The mean square radius and kinetic energy of a quark pair in the Cornell potential, for l = 1

One particle moves in the 3D continuum with H = −½∇² + V, where V = −3/r + r. Its lowest state with angular momentum l = 1 is ψ, with energy E₀. Enclose the mean square radius ⟨r²⟩ and the kinetic energy ⟨T⟩, using trial functions that are r exp(−κr) times a polynomial of n terms. Bounds are rounded outwards. Widths are taken from the printed bounds; other table entries, intermediate steps and diagnostics use unrounded values.

The bound τ is rounded up, except where it multiplies another number. The table's energies E and the margin after “within” are rounded up too.

As r is convex in 1/r, it lies above its tangent at r = 5/3, 10/3 − 25/(9r). So V ≥ 10/3 − 52/(9r), and the second l = 1 level is at least β = 10/3 − (52/9)²/18 = 1078/729 ≈ 1.478.

Take the radial trial function φ = g = r exp(−2r). Averages over the density g²r² are [rᵏ] = (k + 4)!/(24×4ᵏ). Hφ = hg, with h = 1/r − 2 + r. So E = [h] = 1 − 2 + 5/4 = 1/4 = 0.25, and [h²] = 4/3 − 4 + 6 − 5 + 15/8 = 5/24 ≈ 0.208333, which before rounding leaves the variance σ² ≈ 0.14583. By Temple and Eckart, φ's angle to ψ has tan θ ≤ τ = σ/(β − E) = 0.38188/1.2287 ≈ 0.3108.

A small angle alone does not bound an unbounded A. But expanding ⟨ψ|A|φ⟩ about either state shows that their means differ by at most τ(Δ + Δ_ψ), where Δ and Δ_ψ are the standard deviations of A in φ and ψ. For A = r², φ has ⟨A⟩ = 15/8 = 1.875 and ⟨A²⟩ = 105/16, so Δ = 1.746. The gap limits ψ's spread: Aψ's excited part has the energy ½⟨A′²⟩, so Δ_ψ² ≤ ⟨A′²⟩/(2(β − E)) = 1.628⟨r²⟩. The unknown X = ⟨r²⟩ then obeys X ≤ 2.417 + 0.3965√X, so X ≤ 3.118. From below, A ≥ 0 is enough (Weinhold): ⟨A⟩ ≥ ⟨ψ|A|φ⟩²/1.875 ≥ (1.875 − 0.3108×1.746)²/(1.875(1 + τ²)) ≈ 0.8635.

Take A = T. For l = 1, the kinetic energy T obeys T/2 − 3/r ≥ −9/4, so T ≤ 2(H + 9/4). The error δ = φ − ψ cos θ has ‖δ‖² ≤ τ²/(1 + τ²) = 0.0881 and, by Temple, ⟨δ|H − E₀|δ⟩ = E − E₀ ≤ σ²/(β − E) = 0.119. So ⟨δ|T|δ⟩ ≤ 2(0.119 + 0.0881×2.500) ≈ 0.68. In φ, ⟨A⟩ = 2, and since √⟨A⟩ is a norm, cos θ √⟨A⟩ in ψ is within 0.824 of 1.414. That gives [0.34, 5.49].

Each row takes the round κ with the least τ, in a range set by a numerical estimate of ⟨r⟩, with round coefficients up to n = 2 and Ritz vectors beyond, all evaluated in exact rationals. The times leave out the search:
n | κ | ms | E | σ | τ | ⟨r²⟩ in φ | in ψ | ⟨T⟩ in φ | in ψ
1 | 2 | 0.3 | 0.250000 | 0.382 | 0.311 | 1.875 | [0.86, 3.12] | 2.000 | [0.34, 5.49]
2 | 5/2 | 0.6 | 0.227381 | 0.152 | 0.122 | 1.726 | [1.36, 2.14] | 2.054 | [1.21, 3.16]
3 | 3 | 1 | 0.220845 | 0.0674 | 0.0537 | 1.619 | [1.47, 1.79] | 2.118 | [1.71, 2.58]
4 | 8/3 | 1 | 0.220081 | 0.0163 | 0.0130 | 1.597 | [1.563, 1.635] | 2.125 | [2.02, 2.24]
6 | 10/3 | 3 | 0.220051 | 0.00198 | 0.00158 | 1.5960 | [1.5919, 1.6006] | 2.126 | [2.113, 2.139]
8 | 10/3 | 3 | 0.220051 | 0.000172 | 0.000137 | 1.59599 | [1.59564, 1.59639] | 2.1258 | [2.1246, 2.1269]
12 | 3 | 6 | 0.220051 | 2.29×10⁻⁶ | 1.82×10⁻⁶ | 1.5959946 | [1.5959898, 1.5959999] | 2.125779 | [2.125764, 2.125794]

The last intervals are 0.00063% and 0.0014% of their middles wide. Finite differences (uncertified) give ⟨r²⟩ = 1.596 and ⟨T⟩ = 2.126, and the rest of the spectrum from 2.1, so β keeps 67% of the gap. The worked φ's true tan θ is 0.11, against 0.32. For ⟨r²⟩, the true Δ_ψ is 1.29, against the last row's bound of 1.60.